Ising model on the stuffed kagome lattice, with J₁, J₁′, J₂, J₃′ and h

The infinite stuffed kagome lattice consists of the integer points (x, y), of type A where x and y are both even and B elsewhere, with metric R² = x² + xy + y². Each site has a spin σ = ±1, and H = Σ J σᵢσⱼ − Σ h σᵢ, counting each pair once, with couplings labelled by symmetry class.

class | R² | example | pairs per site
1 | 1 | (0,0) to (1,0), A–B | 3/2
1′ | 1 | (1,0) to (0,1), B–B | 3/2
2 | 3 | (0,0) to (1,1), A–B | 3/2
3′ | 4 | (0,0) to (2,0), A–A | 3/4

Bound the ground-state energy per site, E₀, for (J₁, J₁′, J₂, J₃′, h) = (3, 3, 1, 1, 20), (3, 1, −1, 1, 1), (−3, 2, 1, 1, 3), (3, 2, −1, −3, 1), (−20, 17, −8, 9, 5) and (6, 2, 1, 4, 1).

With spatial averages M = ⟨σ⟩ and C = ⟨σᵢσⱼ⟩, the energy per site is E = (3/2)J₁C₁ + (3/2)J₁′C₁′ + (3/2)J₂C₂ + (3/4)J₃′C₃′ − (1/4)hM_A − (3/4)hM_B. An inequality that holds in every state of a small cluster can be averaged over all the cluster's symmetry images. That makes it a linear constraint on these moments in any configuration, periodic or not. Below, a, b, c, … are the values on a cluster's sites, in order, and brackets give the classes of their pairs. Each step adds a constraint that the last optimum violates, and minimizes E again. The steps were picked from a wider search, with the final certificate known.

For (3, 3, 1, 1, 20), E = −5M_A − 15M_B + (9/2)C₁ + (9/2)C₁′ + (3/2)C₂ + (3/4)C₃′. Term by term, E ≥ −125/4 at the moments (M_A, M_B, C₁, C₁′, C₂, C₃′) = (1, 1, −1, −1, −1, −1).
On the pair a (0,0), b (1,0) [types AB; in class 1], L₁ = ⟨(1−a)(1−b)⟩ = 1 − M_A − M_B + C₁ ≥ 0. It was −2 at the last optimum; now linear programming gives E ≥ −89/4 at (1, 1, 1, −1, −1, −1).
On (1,0), (0,1) [types BB; in class 1′], L₂ = ⟨(1−a)(1−b)⟩ = 1 − 2M_B + C₁′ ≥ 0. It was −2; now E ≥ −53/4 at (1, 1, 1, 1, −1, −1).
On (0,0), (1,1) [types AB; in class 2], L₃ = ⟨(1−a)(1−b)⟩ = 1 − M_A − M_B + C₂ ≥ 0. It was −2; now E ≥ −49/4 at (−1, 1, −1, 1, −1, −1).
On (0,0), (2,0) [types AA; in class 3′], L₄ = ⟨(1+a)(1+b)⟩ = 1 + 2M_A + C₃′ ≥ 0. It was −2; now E ≥ −45/4 at (0, 1, 0, 1, 0, −1).
On the equilateral triangle a (0,0), b (2,0), c (0,2) [types AAA; all pairs in class 3′], ⟨(a+b+c)²⟩ = 3 + 6C₃′ ≥ 1, as the sum is odd, so L₅ = 1 + 3C₃′ ≥ 0. It was −2; now E ≥ −133/12 at (−1/3, 1, −1/3, 1, −1/3, −1/3).
The certificate is E + 133/12 = (9/2)L₁ + (9/2)L₂ + (3/2)L₃ + (1/2)L₄ + (1/12)L₅, in which no term is negative. From above, a search of periodic cells suggests σ = −1 only at (0,0), (2,0), with periods (2,2), (−2,4) (12-site √3×√3 cell). Per cell 12 of 18, 0 of 18, 12 of 18 and 6 of 9 pairs are antiparallel, which matches the optimum, so E₀ = −133/12.
Relative to the ordering energy (a uniformly random configuration’s energy minus this one’s), 133/12, the gap went 182%, 101%, 20%, 11%, 1.5%, 0, and dropping one constraint reopens it to 69% (L₁), 81% (L₂), 15% (L₃), 6.0% (L₄) or 1.5% (L₅). For general couplings the multipliers are 3J₁/2 on L₁, 3J₁′/2 on L₂, 3J₂/2 on L₃, (6J₁ + 6J₂ − h)/8 on L₄, (6J₃′ + h − 6J₁ − 6J₂)/24 on L₅ and (3h − 6J₁ − 12J₁′ − 6J₂)/4 on (1 − M_B). Varying h alone, the proof holds for 20 ≤ h ≤ 24.

For (3, 1, −1, 1, 1), E = −(1/4)M_A − (3/4)M_B + (9/2)C₁ + (3/2)C₁′ − (3/2)C₂ + (3/4)C₃′. With L₁ to L₅, E ≥ −31/4 at (0, 0, −1, −1, 1, −1/3).
On (0,0), (1,0), (2,0) [types ABA; ab, bc in class 1; ac in 3′], (a+b+c)² ≥ 1 gives L₆ = 1 + 2C₁ + C₃′ ≥ 0. It was −4/3; now E ≥ −27/4 at (0, 0, −1, −1, 1, 1).
On (0,0), (2,0), (0,1) [types AAB; ac in 1; bc in 2; ab in 3′], (a−b+c)² ≥ 1 gives L₇ = 1 + C₁ − C₂ − C₃′ ≥ 0. It was −2; now E ≥ −59/12 at (2/3, 0, −1/3, −1, 1, −1/3).
On the sites of L₄, L₈ = ⟨(1−a)(1−b)⟩ = 1 − 2M_A + C₃′ ≥ 0. It was −2/3; now E ≥ −29/6 at (1/3, 0, −1/3, −1, 1, −1/3).
On (1,0), (0,1), (1,1) [types BBB; all pairs in class 1′], (a+b+c)² ≥ 1 gives L₉ = 1 + 3C₁′ ≥ 0. It was −2; now E ≥ −49/12 at (1/3, 1/3, −1/3, −1/3, 1, −1/3).
The certificate is E + 49/12 = (1/4)L₁ + (1/4)L₂ + (5/3)L₆ + (11/12)L₇ + (5/12)L₉ + (7/12)(1 − C₂). Take σ = −1 only where x − y ≡ 0 mod 3 (12-site √3×√3 cell). Per cell 12 of 18, 12 of 18, 0 of 18 and 6 of 9 pairs are antiparallel, which matches the optimum, so E₀ = −49/12.
Relative to the ordering energy, 49/12, the gap went 90%, 65%, 20%, 18%, 0, and dropping one constraint reopens it to 8.2% (L₂), 45% (L₆), 45% (L₇) or 18% (L₉). Dropping just L₁ costs nothing. As M_B = 1/3 − (1/2)L₂ + (1/6)L₉, any configuration within ε of E₀ has 1/3 − 2ε ≤ M_B ≤ 1/3 + (2/5)ε.

For (−3, 2, 1, 1, 3), E = −(3/4)M_A − (9/4)M_B − (9/2)C₁ + 3C₁′ + (3/2)C₂ + (3/4)C₃′. With L₁ to L₉, E ≥ −31/4 at (−1/3, 1/3, 1, −1/3, −1, −1/3).
On (0,0), (1,0), (0,1) [types ABB; ab, ac in 1; bc in 1′], (b+c−a)² ≥ 1 gives L₁₀ = 1 − 2C₁ + C₁′ ≥ 0. It was −4/3; now E ≥ −19/4 at (−1/3, 1/3, 1/3, −1/3, −1, −1/3).
The certificate is E + 19/4 = (3/4)L₂ + (3/4)L₃ + (1/4)L₅ + (9/4)L₁₀ + (3/4)(1 + C₂). Take σ = −1 only at (0,0), (0,1), (3,1), (0,2), (1,2), with periods (2,2), (−2,4) (12-site √3×√3 cell). Per cell 6 of 18, 12 of 18, 18 of 18 and 6 of 9 pairs are antiparallel, which matches the optimum, so E₀ = −19/4.
Relative to the ordering energy, 19/4, the gap went 63%, 0, and dropping one constraint reopens it to 11% (L₂), 21% (L₃), 5.3% (L₅) or 63% (L₁₀). For general couplings the multipliers are h/4 on L₂, h/4 on L₃, J₃′/4 on L₅, (3J₁ + 6J₁′ − h)/12 on L₉, −3J₁/4 on L₁₀ and (6J₂ − h)/4 on (1 + C₂). Varying h alone, the proof holds for 0 ≤ h ≤ 3.

For (3, 2, −1, −3, 1), E = −(1/4)M_A − (3/4)M_B + (9/2)C₁ + 3C₁′ − (3/2)C₂ − (9/4)C₃′. With L₁ to L₁₀, E ≥ −77/12 at (−1/3, 1/3, −1, −1/3, −1, 1).
On the sites of L₁₀, (a+b+c)² ≥ 1 gives L₁₁ = 1 + 2C₁ + C₁′ ≥ 0. It was −4/3; now E ≥ −55/12 at (1/3, 1/3, −1/3, −1/3, −1/3, 1).
On the rhombus a (0,0), b (1,0), c (0,1), d (1,1) [types ABBB; ab, ac in 1; bc, bd, cd in 1′; ad in 2], ⟨(a+b+c+d−1)²⟩ = 5 − 2M_A − 6M_B + 4C₁ + 6C₁′ + 2C₂ ≥ 1, so L₁₂ = 2 − M_A − 3M_B + 2C₁ + 3C₁′ + C₂ ≥ 0. It was −4/3; now E ≥ −17/4 at (1, −1/3, −1/3, −1/3, −1/3, 1).
The certificate is E + 17/4 = (7/4)L₇ + (3/8)L₉ + (9/8)L₁₁ + (1/4)L₁₂ + (1/2)(1 − C₃′). Take σ = −1 only where y ≡ 1 mod 2 (4-site cell). Per cell 4 of 6, 4 of 6, 4 of 6 and 0 of 3 pairs are antiparallel, which matches the optimum, so E₀ = −17/4.
Relative to the ordering energy, 17/4, the gap went 51%, 7.8%, 0, and dropping one constraint reopens it to 55% (L₇), 18% (L₉), 35% (L₁₁) or 7.8% (L₁₂). For general couplings the multipliers are 0 on L₁, (h − 6J₂)/4 on L₇, (4J₁′ − 2J₁ − 2J₂ − h)/8 on L₉, (6J₁ + 6J₂ − 3h)/8 on L₁₁, h/4 on L₁₂ and (6J₂ − 3J₃′ − h)/4 on (1 − C₃′). Varying h alone, the proof holds for 0 ≤ h ≤ 3. Above 3 the structure is beaten by σ = −1 only where x − y ≡ 0 mod 3 (12-site √3×√3 cell), with moments (1/3, 1/3, −1/3, −1/3, 1, −1/3).

For (−20, 17, −8, 9, 5), E = −(5/4)M_A − (15/4)M_B − 30C₁ + (51/2)C₁′ − 12C₂ + (27/4)C₃′. With L₁ to L₁₂, E ≥ −413/12 at (1/3, 1/3, 1/3, −1/3, 1, −1/3).
On (0,0), (1,0), (1,1) [types ABB; ab in 1; bc in 1′; ac in 2], (b+c−a)² ≥ 1 gives L₁₃ = 1 − C₁ + C₁′ − C₂ ≥ 0. It was −2/3; now E ≥ −317/12 at (1/3, 1/3, 1/3, −1/3, 1/3, −1/3).
On the sites of L₁₂, ⟨(b+c+d−a−1)²⟩ = 5 + 2M_A − 6M_B − 4C₁ + 6C₁′ − 2C₂ ≥ 1, so L₁₄ = 2 + M_A − 3M_B − 2C₁ + 3C₁′ − C₂ ≥ 0. It was −2/3; now E ≥ −307/12 at (1/3, 1/9, 1/3, −1/3, 1/3, −1/3).
On a (0,0), b (1,0), c (2,0), d (0,2) [types ABAA; ab, bc in 1; bd in 2; ac, ad, cd in 3′], ⟨(a−b+c+d−1)²⟩ = 5 − 6M_A + 2M_B − 4C₁ − 2C₂ + 6C₃′ ≥ 1, so L₁₅ = 2 − 3M_A + M_B − 2C₁ − C₂ + 3C₃′ ≥ 0. It was −8/9; now E ≥ −99/4 at (0, 0, 1/3, −1/3, 1/3, −1/3).
On a (0,0), b (1,0), c (2,0), d (0,1), e (1,1) [types ABABB; ab, ad, bc, ce in 1; bd, be, de in 1′; ae, cd in 2; ac in 3′], ⟨(b+d+e−a−c)²⟩ = 5 − 8C₁ + 6C₁′ − 4C₂ + 2C₃′ ≥ 1, so L₁₆ = 2 − 4C₁ + 3C₁′ − 2C₂ + C₃′ ≥ 0. It was −4/3; now E ≥ −221/12 at (1/3, 1/3, 1/3, −1/3, −1/3, −1/3).
The certificate is E + 221/12 = (5/4)L₂ + (5/4)L₃ + (1/24)L₅ + (7/8)L₉ + (7/4)L₁₀ + (53/8)L₁₆. Take σ = −1 only at (0,0), (0,1), (3,1), (1,2), with periods (2,2), (−2,4) (12-site √3×√3 cell). Per cell 6 of 18, 12 of 18, 12 of 18 and 6 of 9 pairs are antiparallel, which matches the optimum, so E₀ = −221/12.
Relative to the ordering energy, 221/12, the gap went 87%, 43%, 39%, 34%, 0, and dropping one constraint reopens it to 7.2% (L₁₀) or 34% (L₁₆). Dropping just L₂, L₃, L₅ or L₉ costs nothing. The simpler choice of σ = −1 only at (1,1), with periods (2,0), (0,2) (4-site cell) has moments (1, 1/3, 1/3, −1/3, 1/3, 1), so the certificate's nonzero term is L₅ = 4, and it lies (1/24)·4 = 1/6 above the lower bound.

For (6, 2, 1, 4, 1), E = −(1/4)M_A − (3/4)M_B + 9C₁ + 3C₁′ + (3/2)C₂ + 3C₃′. With L₁ to L₁₆, E ≥ −19/3 at (1/3, −1/3, −1/3, −1/3, −1, −1/3).
On the sites of L₇, (a+b+c)² ≥ 1 gives L₁₇ = 1 + C₁ + C₂ + C₃′ ≥ 0. It was −2/3; now E ≥ −11/2 at (1/3, −1/9, −1/3, −1/3, −1/3, −1/3).
On a (0,0), b (1,0), c (2,0), d (0,1), e (0,2) [types ABABA; ab, ad, bc, de in 1; bd in 1′; be, cd in 2; ac, ae, ce in 3′], ⟨(a+b+c+d+e)²⟩ = 5 + 8C₁ + 2C₁′ + 4C₂ + 6C₃′ ≥ 1, so L₁₈ = 2 + 4C₁ + C₁′ + 2C₂ + 3C₃′ ≥ 0. It was −4/3; now E ≥ −5 at (−1, 1, −1, 1, −1, 1).
The certificate is E + 5 = (1/2)L₁ + (1/8)L₂ + (1/8)L₄ + (5/8)L₆ + (17/8)L₁₁ + (3/4)L₁₈. Take σ = −1 on type A and σ = +1 on type B. Per cell 6 of 6, 0 of 6, 6 of 6 and 0 of 3 pairs are antiparallel, which matches the optimum, so E₀ = −5.
Relative to the ordering energy, 5, the gap went 27%, 10%, 0, and dropping one constraint reopens it to 8.3% (L₆), 18% (L₁₁) or 10% (L₁₈). Dropping just L₁, L₂ or L₄ costs nothing. As C₁ = −1 + L₁ − (1/2)L₂ + (1/2)L₄ − (1/2)L₆ + (1/2)L₁₁, and C₁ ≥ −1 always, any configuration within ε of E₀ has −1 ≤ C₁ ≤ −1 + 4ε.

The searches whose results were kept took 0.5 s.